H₄³⁺ as an irregular planar cluster: a lower bound from the local energy of a combination of Slater functions

An electron moves around these fixed nuclei, with positions (x, y, z) in bohr:
  1: charge 1 at (−3.8, −1.3, 0)
  2: charge 1 at (0.1, −0.7, 0)
  3: charge 1 at (−0.1, 3.3, 0)
  4: charge 1 at (3.9, −1.2, 0)
E is the ground-state energy. In atomic units, without the constant repulsion between the nuclei, H = −∇²/2 + V, where V is the sum over the nuclei of −(charge)/(distance from the nucleus). Write Δ for ∇².
A variational calculation with many Gaussians gives E ≈ −1.2807 (computed). The task is to prove a lower bound without a basis set.

Terms that are alike share a coefficient, and are written as sums:
  Σ is over all the nuclei
  Σ_B is over nucleus 2
  Σ_C is over nucleus 3
  Σ_D is over nucleus 4
  Σ_K is over the pair (2, 4), 3.8 apart
  Σ_L is over the pair (1, 2), 3.9 apart
  Σ_M is over the pair (2, 3), 4.0 apart
Inside a sum, a is the electron's distance from the first nucleus and b from the second. So |∇a| = 1 and Δa = 2/a, and c = ∇a·∇b is the cosine of the angle between the directions to the two nuclei. Also r² = x² + y² + z².

For a positive function P, which may have cusps but no kink across a surface, the local energy of φ = P is
  W = Hφ/φ = V − ΔP/(2P).
For any state ψ, integration by parts gives ⟨ψ|H − W|ψ⟩ = ∫|∇ψ − ψ∇φ/φ|²/2 ≥ 0, so E ≥ inf W (Barta's inequality). If P is a linear combination of fixed functions, W ≥ a given bound is one linear constraint on the coefficients for each point, so the best bound comes from linear programs, and needs no integrals. Only a few constraints are active. Adding a multiple of f to P changes W at the rate ((V − W)f − Δf/2)/P. The sum of these rates, weighted by the active constraints' Lagrange multipliers, is the rate at which the best bound starts to change, so it gives the coefficient's sign. The exception is an f that outgrows P far away, as a negative coefficient would then make P negative. Limits are for ε → 0⁺. Where W diverges, the constraint is that its leading coefficient is not negative, and the rates are those of that coefficient. The rates use the printed coefficients. Multipliers and optimized values are only computed. The multipliers add up to 1, apart from those where W diverges, and negligible ones are left out. “Proved” means that P > 0 and W ≥ the bound were verified for all configurations by interval arithmetic on boxes, with 1/r as a coordinate far away, and with each pole bounded through its coefficient. Proved bounds are rounded down, and the gaps and their percentages come from the bounds and E as printed.

Far away, W tends to −k²/2 if P falls off as exp(−kr), so the bound can only approach E if k ≤ √(−2E) ≈ 1.60. Start with equal orbitals on all the nuclei, P = Σ(exp(−1.5a)). At a nucleus, W has a pole with coefficient 1.5/P minus the charge. For one nucleus of each kind:
  nucleus 1: P ≈ 1.003, coefficient 0.496
  nucleus 2: P ≈ 1.008, coefficient 0.488
  nucleus 3: P ≈ 1.003, coefficient 0.496
  nucleus 4: P ≈ 1.003, coefficient 0.496
No pole is negative, and E ≥ −1.82 is proved, which leaves a gap of 0.54 to the computed E. W is lowest at (−0.1, 1.2, 0), 1.9 from nucleus 2, which is constraint (1).

Each new term comes from a scan of simple ones, with exponents and constants sized from the variational calculation. Every candidate in turn is added, with all the coefficients roughly optimized, and is set aside if that fails or makes them very large. One of the rest is picked by how close its bound comes to the computed E, with a penalty for a long formula. The other candidates shown are sampled afterwards, favouring those that gain, but leaving out any that beat it or nearly tie. Pairs of the candidates shown are tried too, though some may be skipped. A pair is kept only if it looks clearly better than those tried that include the term picked and have no tiny coefficient. The search also tries dropping a term that it added earlier. These tries are reported only when they are adopted.

Round 1. About 130 candidates are tried for a term βf, including these:
  f = y exp(−2√(5 + r²)), Δf = (4r²y/(5 + r²) + 2r²y/((5 + r²)√(5 + r²)) − 10y/√(5 + r²)) exp(−2√(5 + r²)).
  f = Σ_B(a² exp(−1.5a)), Δf = Σ_B((6 − 9a + 2.25a²) exp(−1.5a)). It outgrows P far away, so β ≥ 0.
  f = Σ_C(a³ exp(−1.5a)), Δf = Σ_C((12a − 12a² + 2.25a³) exp(−1.5a)). It outgrows P far away, so β ≥ 0.
  f = Σ_L((a + b) exp(−0.75a − 0.75b)), Δf = Σ_L((2/a + 2/b − 6 − 1.5a/b − 1.5b/a + 1.125a + 1.125b − 3c + 1.125ac + 1.125bc) exp(−0.75a − 0.75b)). It outgrows P far away, so β ≥ 0.
With all the coefficients optimized again:
  f | rate at (1) | best β | bound
  y exp(−2√(5 + r²)) | 0.13 | 0.36 | −1.80
  Σ_B(a² exp(−1.5a)) | 1.6 | 0.41 | −1.55
  Σ_C(a³ exp(−1.5a)) | 2.9 | 0.31 | −1.73
  Σ_L((a + b) exp(−0.75a − 0.75b)) | 0.18 | 4.8 | −1.77
Keep Σ_B(a² exp(−1.5a)), so that P = Σ(exp(−1.5a)) + β Σ_B(a² exp(−1.5a)).
With β = 0.4, E ≥ −1.56 is proved, which leaves a gap of 0.28.
At the optimum, the active constraints are:
  (1) (−0.1, 1.8, 0), 1.5 from nucleus 3: multiplier 0.78
  (2) (0.08, −0.04, 0), 0.66 from nucleus 2: multiplier 0.22

Round 2. About 130 candidates are tried for a term γf, including these:
  f = Σ_K((a² − b²) exp(−4a)), Δf = Σ_K((−24a + 8b²/a + 16a² − 16b² + 16bc) exp(−4a)).
  f = z² exp(−2√(5 + r²)), Δf = (2 + 4r²z²/(5 + r²) + 2r²z²/((5 + r²)√(5 + r²)) − 14z²/√(5 + r²)) exp(−2√(5 + r²)).
  f = Σ_L((a − b) exp(−1.5a)), Δf = Σ_L((2/a − 2/b − 6 + 3b/a + 2.25a − 2.25b + 3c) exp(−1.5a)).
  f = Σ_D(exp(−2a)), Δf = Σ_D((4 − 4/a) exp(−2a)).
  f = Σ_M(exp(−1.2a − 0.3b)), Δf = Σ_M((−2.4/a − 0.6/b + 0.09(17 + 8c)) exp(−1.2a − 0.3b)).
  f = Σ_M(ab exp(−2a − 2b)), Δf = Σ_M((2a/b + 2b/a − 8a − 8b + 2c + 8ab − 4ac − 4bc + 8abc) exp(−2a − 2b)).
With all the coefficients optimized again:
  f | rates at (1), (2) | weighted sum | best γ | bound
  Σ_K((a² − b²) exp(−4a)) | 0.026, 5.9 | 1.3 | 0.0086 | −1.546
  z² exp(−2√(5 + r²)) | −0.017, −0.025 | −0.019 | −2.5 | −1.513
  Σ_L((a − b) exp(−1.5a)) | −0.0033, −0.014 | −0.0057 | no gain (meaning under about 1% of what is left to gain)
  Σ_D(exp(−2a)) | −0.00037, −0.0017 | −0.00066 | no gain
  Σ_M(exp(−1.2a − 0.3b)) | 0.059, 0.27 | 0.11 | 0.52 | −1.522
  Σ_M(ab exp(−2a − 2b)) | 0.012, 0.0015 | 0.0097 | 6.5 | −1.525
Keep z² exp(−2√(5 + r²)), so that P = Σ(exp(−1.5a)) + β Σ_B(a² exp(−1.5a)) + γz² exp(−2√(5 + r²)).
With γ = −2.6 and β = 0.4, E ≥ −1.52 is proved, which leaves a gap of 0.24.

Round 3. About 130 candidates are tried for a term δf, including these:
  f = Σ_K(a exp(−1.5b)), Δf = Σ_K((2/a − 3a/b + 2.25a − 3c) exp(−1.5b)).
  f = Σ_B(exp(−1.5a)/(1 + a)), Δf = Σ_B((−3/(a(1 + a)) + 2.25/(1 + a) − 2/(a(1 + a)²) + 3/(1 + a)² + 2/(1 + a)³) exp(−1.5a)).
  f = Σ_L(b exp(−1.5a)), Δf = Σ_L((2/b − 3b/a + 2.25b − 3c) exp(−1.5a)).
  f = Σ_B(exp(−1.5a)/(5 + a)), Δf = Σ_B((−3/(a(5 + a)) + 2.25/(5 + a) − 2/(a(5 + a)²) + 3/(5 + a)² + 2/(5 + a)³) exp(−1.5a)).
  f = Σ_B(a² exp(−4a)), Δf = Σ_B((6 − 24a + 16a²) exp(−4a)).
  f = Σ_M((a + b) exp(−0.75a − 0.75b)), Δf = Σ_M((2/a + 2/b − 6 − 1.5a/b − 1.5b/a + 1.125a + 1.125b − 3c + 1.125ac + 1.125bc) exp(−0.75a − 0.75b)).
With all the coefficients optimized again:
  f | best δ | bound
  Σ_K(a exp(−1.5b)) | no gain
  Σ_B(exp(−1.5a)/(1 + a)) | no gain
  Σ_L(b exp(−1.5a)) | no gain
  Σ_B(exp(−1.5a)/(5 + a)) | 4.9 | −1.503
  Σ_B(a² exp(−4a)) | 0.81 | −1.493
  Σ_M((a + b) exp(−0.75a − 0.75b)) | 0.072 | −1.504
Keep Σ_B(a² exp(−4a)), so that P = Σ(exp(−1.5a)) + β Σ_B(a² exp(−1.5a)) + γz² exp(−2√(5 + r²)) + δ Σ_B(a² exp(−4a)).
With δ = 0.8, γ = −3 and β = 0.55, E ≥ −1.5 is proved, which leaves a gap of 0.22.
At the optimum, the active constraints are:
  (1) (−0.09, 2.02, 0.98), 1.6 from nucleus 3: multiplier 0.91
  (2) (0.41, −0.51, 0), 0.36 from nucleus 2: multiplier 0.09

Round 4. So far k = 1.5. Try other values in P = Σ(exp(−ka)) + β Σ_B(a² exp(−ka)) + γz² exp(−2√(5 + r²)) + δ Σ_B(a² exp(−4a)), optimizing the coefficients for each:
  k = 1.1: −1.438
  k = 1.2: −1.447
  k = 1.3: −1.448
  k = 1.5: −1.493
  k = 1.6: −1.562
Keep k = 1.1, so that P = Σ(exp(−1.1a)) + β Σ_B(a² exp(−1.1a)) + γz² exp(−2√(5 + r²)) + δ Σ_B(a² exp(−4a)).
With δ = 0, γ = −1.2 and β = 0.07, E ≥ −1.443 is proved, which leaves a gap of 0.16.
At the optimum, the active constraints are:
  (1) (0, 0.59, 0.72), 1.5 from nucleus 2: multiplier 0.75
  (2) (0.1, 0.12, 0), 0.82 from nucleus 2: multiplier 0.25

Round 5. About 130 candidates are tried for a term ηf, including these:
  f = y exp(−1.1√(2 + r²))/(2 + r²), Δf = (−5.5y/((2 + r²)√(2 + r²)) − 10y/(2 + r²)² + 1.21r²y/(2 + r²)² + 5.5r²y/((2 + r²)²√(2 + r²)) + 8r²y/(2 + r²)³) exp(−1.1√(2 + r²)).
  f = y exp(−1.1√(5 + r²))/(5 + r²), Δf = (−5.5y/((5 + r²)√(5 + r²)) − 10y/(5 + r²)² + 1.21r²y/(5 + r²)² + 5.5r²y/((5 + r²)²√(5 + r²)) + 8r²y/(5 + r²)³) exp(−1.1√(5 + r²)).
  f = Σ_C(a³ exp(−1.1a)), Δf = Σ_C((12a − 8.8a² + 1.21a³) exp(−1.1a)). It outgrows P far away, so η ≥ 0.
  f = Σ_M(exp(−1.1a)/(5 + b)), Δf = Σ_M((−2.2/(a(5 + b)) + 1.21/(5 + b) − 2/(b(5 + b)²) + 2.2c/(5 + b)² + 2/(5 + b)³) exp(−1.1a)).
With all the coefficients optimized again:
  f | rates at (1), (2) | weighted sum | best η | bound
  y exp(−1.1√(2 + r²))/(2 + r²) | 0.25, 0.098 | 0.21 | 0.048 | −1.434
  y exp(−1.1√(5 + r²))/(5 + r²) | 0.039, 0.0069 | 0.031 | 0.30 | −1.434
  Σ_C(a³ exp(−1.1a)) | 0.51, −0.81 | 0.18 | 0.018 | −1.436
  Σ_M(exp(−1.1a)/(5 + b)) | 0.019, 0.033 | 0.023 | 9.4 | −1.402
Keep Σ_M(exp(−1.1a)/(5 + b)), so that P = Σ(exp(−1.1a)) + β Σ_B(a² exp(−1.1a)) + γz² exp(−2√(5 + r²)) + δ Σ_B(a² exp(−4a)) + η Σ_M(exp(−1.1a)/(5 + b)).
With η = 9, δ = 0.4, γ = −4 and β = 0.2, E ≥ −1.406 is proved, which leaves a gap of 0.13.
At the optimum, the active constraints are:
  (1) (2.36, −0.86, 0), 1.6 from nucleus 4: multiplier 0.59
  (2) (1, −0.9, 0), 0.92 from nucleus 2: multiplier 0.24
  (3) (0, 0.1, 1.3), 1.5 from nucleus 2: multiplier 0.11
  (4) (0.16, −1.03, 0), 0.34 from nucleus 2: multiplier 0.06

Round 6. The term Σ_B(a² exp(−4a)) now adds little, as the others alone can reach −1.406.
Drop it, so that P = Σ(exp(−1.1a)) + β Σ_B(a² exp(−1.1a)) + γz² exp(−2√(5 + r²)) + η Σ_M(exp(−1.1a)/(5 + b)).
With η = 9, γ = −4 and β = 0.18, E ≥ −1.407 is proved, which leaves a gap of 0.13.
At the optimum, the active constraints are:
  (1) (2.3, −0.9, 0), 1.6 from nucleus 4: multiplier 0.61
  (2) (0.7, −1, 0), 0.67 from nucleus 2: multiplier 0.29
  (3) (0, 0.2, 1.4), 1.7 from nucleus 2: multiplier 0.1

Round 7. About 130 candidates are tried for a term δf, including these:
  f = Σ_C(a² exp(−2a)), Δf = Σ_C((6 − 12a + 4a²) exp(−2a)).
  f = Σ_K(exp(−0.55a − 0.55b)/(a + b)), Δf = Σ_K((−1.1/(a(a + b)) − 1.1/(b(a + b)) + 0.605(1 + c)/(a + b) − 2/(a(a + b)²) − 2/(b(a + b)²) + 2.2(1 + c)/(a + b)² + 4(1 + c)/(a + b)³) exp(−0.55a − 0.55b)).
  f = Σ_D(exp(−1.1a)), Δf = Σ_D((1.21 − 2.2/a) exp(−1.1a)).
  f = Σ_K(a exp(−1.1b)), Δf = Σ_K((2/a − 2.2a/b + 1.21a − 2.2c) exp(−1.1b)).
With all the coefficients optimized again:
  f | rates at (1), (2), (3) | weighted sum | best δ | bound
  Σ_C(a² exp(−2a)) | −0.0032, −0.0049, −0.014 | −0.0048 | no gain
  Σ_K(exp(−0.55a − 0.55b)/(a + b)) | 0.063, 0.017, −0.0023 | 0.043 | 0.41 | −1.396
  Σ_D(exp(−1.1a)) | 0.0154, −0.0319, −0.00596 | −0.00045 | no gain
  Σ_K(a exp(−1.1b)) | −0.58, −0.094, −0.011 | −0.38 | −0.098 | −1.394
Keep Σ_K(a exp(−1.1b)), so that P = Σ(exp(−1.1a)) + β Σ_B(a² exp(−1.1a)) + γz² exp(−2√(5 + r²)) + η Σ_M(exp(−1.1a)/(5 + b)) + δ Σ_K(a exp(−1.1b)).
With δ = −0.09, η = 9, γ = −3.6 and β = 0.17, E ≥ −1.395 is proved, which leaves a gap of 0.11.

Round 8. About 130 candidates are tried for a term ζf, including these:
  f = Σ_L(b exp(−1.1a)), Δf = Σ_L((2/b − 2.2b/a + 1.21b − 2.2c) exp(−1.1a)).
  f = z² exp(−2√(2 + r²)), Δf = (2 + 4r²z²/(2 + r²) + 2r²z²/((2 + r²)√(2 + r²)) − 14z²/√(2 + r²)) exp(−2√(2 + r²)).
  f = Σ_M((a + b)² exp(−0.55a − 0.55b)), Δf = Σ_M((4(a + b)/a − 1.1(a + b)²/a + 4(a + b)/b − 1.1(a + b)²/b + 4(1 + c) − 4.4(1 + c)(a + b) + 0.605(1 + c)(a + b)²) exp(−0.55a − 0.55b)).
  f = Σ_M((a + b) exp(−0.55a − 0.55b)), Δf = Σ_M((2/a − 1.1(a + b)/a + 2/b − 1.1(a + b)/b − 2.2(1 + c) + 0.605(1 + c)(a + b)) exp(−0.55a − 0.55b)).
  f = Σ_L(exp(−0.88a − 0.22b)), Δf = Σ_L((−1.76/a − 0.44/b + 0.0484(17 + 8c)) exp(−0.88a − 0.22b)).
  f = Σ_D(exp(−4a)), Δf = Σ_D((16 − 8/a) exp(−4a)).
  f = Σ_L(ab exp(−2a − 2b)), Δf = Σ_L((2a/b + 2b/a − 8a − 8b + 2c + 8ab − 4ac − 4bc + 8abc) exp(−2a − 2b)).
With all the coefficients optimized again:
  f | best ζ | bound
  Σ_L(b exp(−1.1a)) | −0.088 | −1.375
  z² exp(−2√(2 + r²)) | 0.89 | −1.392
  Σ_M((a + b)² exp(−0.55a − 0.55b)) | no gain
  Σ_M((a + b) exp(−0.55a − 0.55b)) | no gain
  Σ_L(exp(−0.88a − 0.22b)) | 0.32 | −1.378
  Σ_D(exp(−4a)) | no gain
  Σ_L(ab exp(−2a − 2b)) | 6.1 | −1.376
Keep Σ_L(b exp(−1.1a)), so that P = Σ(exp(−1.1a)) + β Σ_B(a² exp(−1.1a)) + γz² exp(−2√(5 + r²)) + η Σ_M(exp(−1.1a)/(5 + b)) + δ Σ_K(a exp(−1.1b)) + ζ Σ_L(b exp(−1.1a)).
With ζ = −0.08, δ = −0.09, η = 10, γ = −3 and β = 0.14, E ≥ −1.378 is proved, which leaves a gap of 0.097.

So far, P = Σ(exp(−1.1a)) + 0.14 Σ_B(a² exp(−1.1a)) − 3z² exp(−2√(5 + r²)) + 10 Σ_M(exp(−1.1a)/(5 + b)) − 0.09 Σ_K(a exp(−1.1b)) − 0.08 Σ_L(b exp(−1.1a))
gives E ≥ −1.378. The gap is 7.6% of the binding energy, −E.

The search went further. Those steps are left out, as each gained little or was not proved, but they did lead to a better bound. The best one proved is E ≥ −1.37, which leaves a gap of 0.089, and comes from
  P = Σ(exp(−1.1a)) + 0.153 Σ_B(a² exp(−1.1a)) + 8.1z² exp(−2√(5 + r²)) + 12 Σ_M(exp(−1.1a)/(5 + b)) − 0.09 Σ_K(a exp(−1.1b)) − 0.08 Σ_L(b exp(−1.1a)) − 8z² exp(−1.1√(5 + r²))/(5 + r²).